A sum of squares for two coupled anharmonic coordinates

(a) A particle in two dimensions has H = −∇² + V with V = 9x²y² + 4y⁴ + x²/4 + y² (ħ²/2m = 1). E₀ is its lowest energy. Enclose E₀ between a sum of squares and a Gaussian.
(b) As in (a), with V = 9x²y² + 4y⁴ + x² + y².
(c) As in (a), with V = 9x²y² + 4y⁴ + 4x² + y².

Bounds are rounded outwards (lower ones down, upper ones up). Gaps and percentages come from the rounded numbers as printed.

(a) For any real vector field W, H = ΣAᵢ†Aᵢ + U with Aᵢ = ∂ᵢ + Wᵢ and U = V + div W − |W|². So E₀ ≥ min U.

W = (x/2, y/2) has div W = 1 and |W|² = x²/4 + y²/4, so
  U = 9x²y² + 4y⁴ + 3y²/4 + 1
    = 4(y² + 3/32)² + 9x²y² + 247/256
and E₀ ≥ 247/256 > 0.96.

W = (x/2, 2y) has div W = 5/2 and |W|² = x²/4 + 4y², so
  U = 9x²y² + 4y⁴ − 3y² + 5/2
    = 4(y² − 3/8)² + 9x²y² + 31/16
and E₀ ≥ 31/16 > 1.93.

Upper bound. Let ψ² be Gaussian with variances (α, β) and mean 0, so that its kinetic energy is 1/(4α) + 1/(4β). Here ⟨V⟩ = 9αβ + 12β² + α/4 + β. With α = 1/3 and β = 1/6, E₀ ≤ (3/4 + 3/2) + (1/2 + 1/3 + 1/12 + 1/6) = 10/3 < 3.34.

So 1.93 ≤ E₀ ≤ 3.34, a gap of 43% of the zero-point energy. Numerically (uncertified) E₀ ≈ 3.252. On the same scale the lower bounds 0.96 and 1.93 miss it by 70% and 41%, and the upper by 2.7%.

(b) W = (x, y) has div W = 2 and |W|² = x² + y², so
  U = 9x²y² + 4y⁴ + 2
and E₀ ≥ 2.

W = (x, 2y) has div W = 3 and |W|² = x² + 4y², so
  U = 9x²y² + 4y⁴ − 3y² + 3
    = 4(y² − 3/8)² + 9x²y² + 39/16
and E₀ ≥ 39/16 > 2.437.

Upper bound. Here ⟨V⟩ = 9αβ + 12β² + α + β. With α = 1/3 and β = 1/6, E₀ ≤ (3/4 + 3/2) + (1/2 + 1/3 + 1/3 + 1/6) = 43/12 < 3.584.

So 2.437 ≤ E₀ ≤ 3.584, a gap of 33% of the zero-point energy. Numerically (uncertified) E₀ ≈ 3.5218. On the same scale the lower bounds 2.000 and 2.437 miss it by 43% and 31%, and the upper by 1.8%.

(c) W = (2x, 2y) has div W = 4 and |W|² = 4x² + 4y², so
  U = 9x²y² + 4y⁴ − 3y² + 4
    = 4(y² − 3/8)² + 9x²y² + 55/16
and E₀ ≥ 55/16 > 3.43.

Upper bound. Here ⟨V⟩ = 9αβ + 12β² + 4α + β. With α = 1/5 and β = 1/5, E₀ ≤ (5/4 + 5/4) + (9/25 + 12/25 + 4/5 + 1/5) = 217/50 = 4.34.

So 3.43 ≤ E₀ ≤ 4.34, a gap of 21% of the zero-point energy. Numerically (uncertified) E₀ ≈ 4.293. On the same scale the lower bound misses it by 20%, and the upper by 1.1%.